First hole band in a continuum model of twisted bilayer MoSe₂ at 1.5°, with a 10 meV bias

Take a moiré period of 12.6 nm and a mass of 0.6 mₑ, rounded so that a wave p = (h, j), in reciprocal vectors 60° apart, costs 21|p|² = 21(h² + hj + j²) meV. Summing over g = (1, 0), (−1, 1), (0, −1), and with illustrative couplings, one valley's holes see −30 Σ cos(g·r + 90°) + 5 in layer 1 and −30 Σ cos(g·r − 90°) − 5 in layer 2. Tunnelling out of layer 2 multiplies by −13 Σ exp(iq·r), over q = (−1/3, −1/3), (2/3, −1/3), (−1/3, 2/3). Bloch vector k has p = k + G + K in layer 1 and k + G − K in layer 2, with K = (1/3, 1/3). G is any reciprocal vector. With bands E₁(k) ≤ E₂(k) ≤ …, bound the first one's width W and the gap Δ = min E₂ − max E₁, and test whether the band is topological.

Bounds not marked as approximate are rounded outwards (lower ones down, upper ones up), scaled squared distances up and margins down. Percentages and bounds on W and Δ come from the printed numbers.

The potential is at least −83 and the tunnelling at most 39 in norm, so H ≥ 21|p|² − 122. Using that on the waves beyond a cutoff, in the Schur complement, gives a lower matrix to set against Ritz's. At Γ and ±K, combine each wave with its turns by 120°, which takes (1, 0) to (−1, 1), and by 240°, weighted by 1, ωᵐ and ω²ᵐ, with ω = exp(2πi/3). H conserves this rotation index m, and the waves with |p|² ≤ 1/3 give these small matrices:

k | m | layer: diagonal entry | size of coupling | lowest level ≤ | with more waves
Γ | 0 | 1: 7 + 5 − 30 cos 90° = 12; 2: 7 − 5 − 30 cos 90° = 2 | 26 | −19.476 | [−26.420, −26.419]
Γ | 1 | 1: 7 + 5 − 30 cos 210° ≈ 37.981; 2: 7 − 5 − 30 cos 210° ≈ 27.981 | 13 | 19.053 | [−20.097, −20.096]
Γ | 2 | 1: 7 + 5 − 30 cos 330° ≈ −13.981; 2: 7 − 5 − 30 cos 330° ≈ −23.981 | 13 | −32.909 | [−46.760, −46.759]
K | 0 | 1: 7 + 5 − 30 cos 90° = 12; 2: −5 | 13√3 | −20.567 | [−46.943, −46.942]
K | 1 | 1: 7 + 5 − 30 cos 330° ≈ −13.9808 | – | −13.980 | [−37.012, −37.011]
K | 2 | 1: 7 + 5 − 30 cos 210° ≈ 37.981 | – | 37.981 | [−18.719, −18.718]
−K | 0 | 1: 5; 2: 7 − 5 − 30 cos 90° = 2 | 13√3 | −19.066 | [−37.742, −37.741]
−K | 1 | 2: 7 − 5 − 30 cos 330° ≈ −23.9808 | – | −23.980 | [−46.664, −46.663]
−K | 2 | 2: 7 − 5 − 30 cos 210° ≈ 27.981 | – | 27.981 | [−18.807, −18.806]

In the whole zone |k| ≤ 1/√3, and one lower matrix serves for all levels below −35 if the omitted waves lie higher:

waves | omitted waves at least | upper − lower for E₁ and E₂ at the corners
24 | 21(√(13/3) − 1/√3)² − 122 ≈ −74 | no bound
42 | 21(√(19/3) − 1/√3)² − 122 ≈ −43 | no bound
72 | 21(√(31/3) − 1/√3)² − 122 ≈ 24 | up to about 0.15
108 | 21(√(49/3) − 1/√3)² − 122 ≈ 130 | up to about 0.0018
180 | 21(√(76/3) − 1/√3)² − 122 ≈ 295 | up to about 2.4×10⁻⁶

The rotations and a mirror with complex conjugation leave 1/6 of the zone, a triangle with corners Γ = (0, 0), K′ = (2/3, −1/3) and K = (1/3, 1/3) (K′ is equivalent to −K). Cut it into cells, and let μ ≤ E₁ be the lower matrix's least eigenvalue. For any point c, μ − 21|k − c|² is concave in k, so its least value at the corners bounds the whole cell. With rounded entries, four triangles give E₁ ≥ −48.204:

corners | μ there | c | 21 × squared distance to c | least difference
Γ, (1/3, −1/6), (1/6, 1/6) | −46.760, −46.742, −46.834 | (0.16, 0.01) | 0.574, 0.644, 0.539 | −47.386
(1/6, 1/6), (1/3, −1/6), K | −46.834, −46.742, −46.943 | (0.33, 0.09) | 0.421, 1.366, 1.261 | −48.204
(1/3, −1/6), (1/2, 0), K | −46.742, −46.804, −46.943 | (0.33, 0.09) | 1.366, 0.456, 1.261 | −48.204
(1/3, −1/6), K′, (1/2, 0) | −46.742, −46.664, −46.804 | (0.49, −0.15) | 0.577, 0.682, 0.507 | −47.346

From above, freeze each cell's lowest state at its centre. Its energy is convex in k, so the corners prove E₁ ≤ −45.319:

corners | frozen state's energy there
Γ, (1/3, −1/6), (1/6, 1/6) | −46.167, −46.170, −46.226
(1/6, 1/6), (1/3, −1/6), K | −46.652, −45.340, −45.632
(1/3, −1/6), (1/2, 0), K | −45.319, −46.617, −45.652
(1/3, −1/6), K′, (1/2, 0) | −46.145, −46.045, −46.183

E₂ is bounded from below like E₁, after adding to the lower matrix a large multiple of the projector on the centre's lowest state, which has rank one. Conversely, E₁ ≤ −46.94284 at K, E₁ ≥ −46.66391 at K′ and E₂ ≤ −37.74176 at K′, so Δ ≤ 8.92215 and W ≥ 0.27893. The slack is the distance to that, as a share of it. Now bisect the worst cell repeatedly, each half keeping its parent's bound if that is better. Here the corner values and distances aren't rounded.

triangles, at most | min E₁ ≥ | max E₁ ≤ | min E₂ ≥ | W ≤ | slack | time
4 | −48.157 | −45.319 | −38.474 | 2.838 | 917% | 0.8 s
16 | −47.211 | −46.348 | −37.748 | 0.863 | 209% | 3.2 s
64 | −46.946 | −46.647 | −37.742 | 0.299 | 7.2% | 13 s
256 | −46.94285 | −46.66389 | −37.74177 | 0.27896 | 0.011% | 33 s

So 0.27893 ≤ W ≤ 0.27896 and 8.92212 ≤ Δ ≤ 8.92215 meV. The band is isolated, with Δ/W ≥ 31, and has m = 2, 0 and 1 at Γ, K and −K. Up to sign, their sum is the Chern number modulo 3, so that is a multiple of 3, perhaps zero.

As the bias (half of which is added to layer 1, and half taken from the last layer) varies from its 10 meV, these are the lowest state's m and the least margin by which it lies below the next:

bias | Γ | K | −K
0 | 2, by 2.2 | 0, by 0.41 | 0, by 0.41
5 | 2, by 5.3 | 0, by 5.1 | 1, by 4.2
15 | 2, by 14 | 0, by 14 | 1, by 13
40 | 2, by 26 | 0, by 31 | 1, by 25
80 | 2, by 29 | 0, by 32 | 1, by 29

So bands 1 and 2 touch at −K between 0 and 5.